Exactly solvable pieces for the SU(4) Heisenberg model on the line graph of the hyperkagome lattice, J = (1, 1, 1)

SU(4) spins, each with four colours, sit on the infinite line graph of the hyperkagome lattice (a site on each of its bonds, with two sites joined if those bonds meet). Its 3D cell has twelve sites (A1 to A12), and A7(0,0,−1) is A7 shifted by (0,0,−1) cells. Each cell's 36 bonds form three symmetry classes:
class 1, J₁ = 1: A1–A2, A1–A4, A2–A4, A3–A6, A3–A8, A5–A9, A5–A11, A6–A8, A7–A10, A7–A12, A9–A11, A10–A12 (making triangles)
class 2, J₂ = 1: A1–A3, A1–A7(0,0,−1), A2–A8, A2–A11, A3–A7, A4–A5, A4–A12(0,0,−1), A5–A12(0,−1,−1), A6–A9(−1,0,0), A6–A10, A8–A11(−1,0,0), A9–A10(0,−1,−1) (making chains)
class 3, J₃ = 1: A1–A8, A1–A12(0,0,−1), A2–A3, A2–A5, A3–A10, A4–A7(0,0,−1), A4–A11, A5–A10(0,−1,−1), A6–A7, A6–A11(−1,0,0), A8–A9(−1,0,0), A9–A12(0,−1,−1) (making chains)
H = Σ J Pᵢⱼ counts each bond once, and Pᵢⱼ swaps two sites' colours. Bound the ground-state energy per site, e.

Decimal bounds are rounded outwards (lower ones down, upper ones up). Gaps and percentages come from the printed numbers.

Let pₖ be the mean of ⟨P⟩ over class k. The classes have 1, 1 and 1 bonds per site, so e = p₁ + p₂ + p₃. An operator inequality on a small piece, averaged over its symmetry copies, constrains p₁, p₂ and p₃ in any state. Minimizing e under such constraints gives a lower bound. A piece's sites are numbered as listed. The sum C of all swaps within a set equals Σ (column − row) over the boxes of its Young diagram, which has at most four rows, and subsets' diagrams combine by the Littlewood–Richardson rule. Diagrams are given by row lengths, in the order of the C terms.

Single bonds allow −1 ≤ p₁, p₂, p₃ ≤ 1, so e ≥ −3, with the optimum p = (−1, −1, −1).

Stars.
(a) On the six-arm star {A1, A2, A3, A4, A8, A7(0,0,−1), A12(0,0,−1)}, P₁₂+P₁₃+P₁₄+P₁₅+P₁₆+P₁₇ = C(1…7) − C(2…7) has minimum −3, at [2³,1] [2³] (C = −6, −3), [3,2,1,1] [3,2,1] (C = −3, 0) and [4,1³] [4,1,1] (C = 0, 3), and next −2. Its bonds 1–2, 1–4 (class 1), 1–3, 1–6 (class 2) and 1–5, 1–7 (class 3) give 2p₁ + 2p₂ + 2p₃ ≥ −3, which the last optimum's −6 violates.
By (a), e = (1/2)(2p₁ + 2p₂ + 2p₃) ≥ −3/2, now at p = (0, −1/2, −1).

Simplices gain nothing, as p = (0, −1/2, −1) still satisfies both inequalities kept for these pieces: 3p₁ ≥ −3, from equal weights on the triangle {A1, A2, A4}; and p₁ + p₂ + p₃ ≥ −3, from equal weights on the triangle {A1, A3, A8}.

Complete multipartite pieces.
(b) On the complete bipartite graph of 2 + 3 sites {A1, A2, A3, A4, A8}, P₁₃+P₁₄+P₁₅+P₂₃+P₂₄+P₂₅ = C(1…5) − C(3…5) − C(1,2) has minimum −4, at [2,1³] [2,1] [1,1] (C = −5, 0, −1), and next −3, for example at [2,1³] [1³] [2] (C = −5, −3, 1). Its bonds 1–4, 2–4 (class 1), 1–3, 2–5 (class 2) and 1–5, 2–3 (class 3) give 2p₁ + 2p₂ + 2p₃ ≥ −4, which the last optimum's −3 satisfies.
They gain nothing, as p = (0, −1/2, −1) still satisfies all 5 inequalities kept for these pieces. The others aren't listed here.

Pieces with weighted inner bonds.
(c) On the 5-site piece {A1, A2, A3, A4, A8}, 2(P₁₃+P₁₄+P₁₅+P₂₃+P₂₄+P₂₅) − P₁₂ = 2C(1…5) − 2C(3…5) − 3C(1,2) has minimum −7, at [2,1³] [2,1] [1,1] (C = −5, 0, −1), [2,1³] [1³] [2] (C = −5, −3, 1) and [2,2,1] [2,1] [2] (C = −2, 0, 1), and next −5. Its bonds 1–2, 1–4, 2–4 (class 1), 1–3, 2–5 (class 2) and 1–5, 2–3 (class 3), counted with their weights, give 3p₁ + 4p₂ + 4p₃ ≥ −7, which the last optimum's −6 satisfies.
They gain nothing, as p = (0, −1/2, −1) still satisfies all 65 inequalities kept for these pieces. The others aren't listed here.

Trial states give upper bounds.
A group of n sites, antisymmetrized in n colours, has P = −1 inside. Between groups of n and m sites with s colours in common, ⟨P⟩ = s/(nm).
Colour {A1, A4, A7(0,0,−1)} with 1,2,3, {A2, A3, A8} with 2,3,4, {A5, A10(0,−1,−1), A12(0,−1,−1)} with 1,3,4 and {A6, A9(−1,0,0), A11(−1,0,0)} with 1,2,4, and repeat in every cell. Then p₁ = (4 × (−1) + 8 × 2/9)/12 = −5/27, p₂ = (4 × (−1) + 8 × 2/9)/12 = −5/27 and p₃ = (4 × (−1) + 8 × 2/9)/12 = −5/27, so e ≤ −5/9 < −0.5555.
Colour {A1, A4, A7(0,0,−1), A12(0,0,−1)} with 1,2,3,4, {A2, A5, A9, A11} with 1,2,3,4 and {A3, A6, A8, A10} with 1,2,3,4, and repeat in every cell. Then p₁ = (8 × (−1) + 4 × 1/4)/12 = −7/12, p₂ = (4 × (−1) + 8 × 1/4)/12 = −1/6 and p₃ = (4 × (−1) + 8 × 1/4)/12 = −1/6, so e ≤ −11/12 < −0.9166.
Random colours have e = 3/4, and the second state gains 5/3 on that.

Each row keeps the pieces above it, except in the last column. Gaps run from the exact fractions above to the −11/12 of the second state, relative to that gain.
pieces added | inequalities kept for these pieces (the strongest for each left side) | e ≥ | gap | e ≥ from these and single bonds
single bonds | 6 | −3.0000 | 125% | −3.0000
stars | 16 | −1.5000 | 35% | −1.5000
simplices | 2 | −1.5000 | 35% | −3.0000
complete multipartite pieces | 5 | −1.5000 | 35% | −2.0000
pieces with weighted inner bonds | 65 | −1.5000 | 35% | −2.0000
The last column also rests on:
  for complete multipartite pieces, e = (1/2)(2p₁ + 2p₂ + 2p₃) ≥ −2
  for pieces with weighted inner bonds, e = (1/4)p₁ + (1/4)(3p₁ + 4p₂ + 4p₃) ≥ −1/4 − 7/4 = −2
Of the inequalities kept in all rows together, 83 aren't printed above, as no bound in the table needs them.

So −1.5000 ≤ e ≤ −0.9166.

With unweighted pieces alone, the bound depends on the number of colours as follows:
colours | inequalities that decide | e ≥
2 | p₁ + p₂ + p₃ ≥ 0 (triangle) | 0
3 | 2p₁ + 2p₂ + 2p₃ ≥ −2 (six-arm star) | −1
4 | 2p₁ + 2p₂ + 2p₃ ≥ −3 (six-arm star) | −3/2
5 | 2p₁ + 2p₂ + 2p₃ ≥ −4 (six-arm star) | −2
6 | 2p₁ + 2p₂ + 2p₃ ≥ −5 (six-arm star) | −5/2
8 | p₁ ≥ −1 (bond); p₂ ≥ −1 (bond); p₃ ≥ −1 (bond) | −3